Confining the equilibrium size of ¹Σu⁺ in two electrons on four charges 1/2 (line)

Two electrons move in the continuum around fixed point charges: X(1), X(2), X(3) and X(4) lie on a line in that order, with spacing R. In atomic units Ĥ = h₁ + h₂ + 1/r₁₂ + C/R, with h = −∇²/2 − (1/2)/r_X(1) − (1/2)/r_X(2) − (1/2)/r_X(3) − (1/2)/r_X(4). Here C/R is the centres' exact repulsion, so C is 3·(1/4)/1 + 2·(1/4)/2 + (1/4)/3 ≈ 1.083. The point group is D∞h, of whose rotations about the z axis only multiples of 45° are used to sort the states. E(R) is the lowest level in ¹Σu⁺ (transforming like z). Where is its minimum, with the shape held fixed?

Bounds are rounded outwards (lower ones down, upper ones up), C is rounded down in the bound for small R, and each chord's constant term comes from its rounded slope. Gaps and percentages come from the printed numbers, and the gaps are rounded up.

At each size, h is replaced by certified lower bounds on its levels, and 1/r₁₂ by the smaller (Q r₁₂ Q)⁻¹ on a set Q of orbital pairs. That is Bazley's lower bound on E, and it also gives a ρ below the next level. A normalized ψ of K correlated Gaussians gives the upper bound λ, with residual r = (Ĥ − λ)ψ. For a shift c that makes Ĥ + c positive, (Ĥ − E)(Ĥ − ρ)/(Ĥ + c) ≥ 0. This weighted form of Temple's inequality puts E within the gap μ(ρ + c)/(ρ − λ) of λ, for a certified μ ≥ ⟨r|(Ĥ + c)⁻¹|r⟩, rounded up far enough to cover the rounding of λ. An uncertified scan with a small basis locates the well and guides the choice of sizes. At R = 3.05, where ρ = −0.294 and c = 1.335:

K | λ | weighted gap
8 | −0.3574 | 0.00912·1.041/0.0634 ≤ 0.1498
16 | −0.3614 | 0.00282·1.041/0.0674 ≤ 0.0436
32 | −0.36255 | 0.000464·1.041/0.06855 ≤ 0.00705
64 | −0.362743 | 6.13×10⁻⁵·1.041/0.068743 ≤ 0.000929
128 | −0.3627663 | 5.67×10⁻⁶·1.041/0.0687663 ≤ 0.0000859
256 | −0.36276832 | 6.48×10⁻⁷·1.041/0.06876832 ≤ 0.00000981

The well's lowest upper bound is U = −0.36276832, at R = 3.05. Other sizes, each with its own c, can do with fewer Gaussians where they lie well above that:

R | Bazley | ρ | K | λ | weighted gap | best lower bound L | seconds
0.7 | 0.1734 | 0.213 | 8 | 0.187 | 0.0166·2.726/0.026 ≤ 1.741 | 0.1734 | 26
1.5 | −0.2919 | −0.218 | 32 | −0.2830 | 0.000548·1.55/0.0650 ≤ 0.0131 | −0.2919 | 28
2.4 | −0.3616 | −0.275 | 128 | −0.3564997 | 6.00×10⁻⁶·1.184/0.0814997 ≤ 0.0000872 | −0.3565869 | 43
2.77 | −0.3658 | −0.281 | 128 | −0.3619423 | 5.41×10⁻⁶·1.098/0.0809423 ≤ 0.0000734 | −0.3620157 | 47
2.93 | −0.3667 | −0.283 | 256 | −0.36266208 | 7.10×10⁻⁷·1.078/0.07966208 ≤ 0.00000961 | −0.36267169 | 98
2.985 | −0.3665 | −0.283 | 256 | −0.36275100 | 6.74×10⁻⁷·1.065/0.07975100 ≤ 0.00000901 | −0.36276001 | 99
3.05 | −0.3659 | −0.294 | 256 | −0.36276832 | 6.48×10⁻⁷·1.041/0.06876832 ≤ 0.00000981 | −0.36277813 | 100
3.08 | −0.3658 | −0.294 | 256 | −0.36274703 | 6.58×10⁻⁷·1.045/0.06874703 ≤ 0.00001001 | −0.36275704 | 97
3.15 | −0.3654 | −0.293 | 256 | −0.36263232 | 7.55×10⁻⁷·0.884/0.06963232 ≤ 0.00000959 | −0.36264191 | 80
3.35 | −0.3643 | −0.291 | 128 | −0.3618836 | 5.83×10⁻⁶·0.846/0.0708836 ≤ 0.0000696 | −0.3619532 | 44
3.9 | −0.3594 | −0.292 | 128 | −0.3578597 | 6.15×10⁻⁶·0.791/0.0658597 ≤ 0.0000739 | −0.3579336 | 42
5.5 | −0.3431 | −0.269 | 16 | −0.3413 | 0.00193·0.755/0.0723 ≤ 0.0202 | −0.3431 | 23
10 | −0.3088 | −0.264 | 8 | −0.3071 | 0.00186·0.768/0.0431 ≤ 0.0332 | −0.3088 | 22

Scaling lengths by R turns R²Ĥ into a kinetic energy plus R times a fixed potential, so R²E is concave and lies above its chords. Between sizes a and b, R²(E − U) is therefore at least its own chord less |U|(R − a)(b − R). Give each size with L > U the reach w = R√((L − U)/|U|), rounded down. By Cauchy–Schwarz, E stays above U between two sizes whose reaches add up to more than the step between them:

R | L − U | w | w + next w, against the step
0.7 | 0.53616832 | 0.851 | 1.513 > 0.8
1.5 | 0.07086832 | 0.662 | 0.975 > 0.9
2.4 | 0.00618142 | 0.313 | 0.439 > 0.37
2.77 | 0.00075262 | 0.126 | 0.1738 > 0.16
2.93 | 0.00009663 | 0.0478 | 0.062 > 0.055
2.985 | 0.00000831 | 0.0142 | —
3.05 | −0.00000981 | no reach | —
3.08 | 0.00001128 | 0.0171 | 0.0759 > 0.07
3.15 | 0.00012641 | 0.0588 | 0.2168 > 0.2
3.35 | 0.00081512 | 0.158 | 0.608 > 0.55
3.9 | 0.00483472 | 0.45 | 1.73 > 1.6
5.5 | 0.01966832 | 1.28 | 5.13 > 4.5
10 | 0.05396832 | 3.85 | —

For small R, uniting the centres and dropping the electrons' repulsion (1s², charge 2) gives E ≥ −4 + 1.0833/R, which is at least 1.41 up to R = 0.2. Its reach there is 0.442, and 1.293 > 0.5 joins it to R = 0.7. Over R ≤ 10, then, E is lowest between R = 2.985 and 3.08 (±1.6%), which proves a local minimum. The chords there, rounded down to R²E ≥ 3.31039870 − 2.19184992R and 3.38759749 − 2.21716100R, keep E above −0.3628118 and −0.3627795, so that minimum is in [−0.3628118, −0.36276832]. Reaching R = 10 from there costs at least 0.05396832. The minimum is between 0.11276832 and 0.1128118 below separated centres with one 1s electron on a charge 1/2 and one 1s electron on another charge 1/2 (−1/8 − 1/8 = −0.25), a depth known to ±0.019%. Other ways of breaking up, or of changing shape, may lie lower. Bazley's bounds alone first exceed U at R = 2.4 and 3.9, going outwards.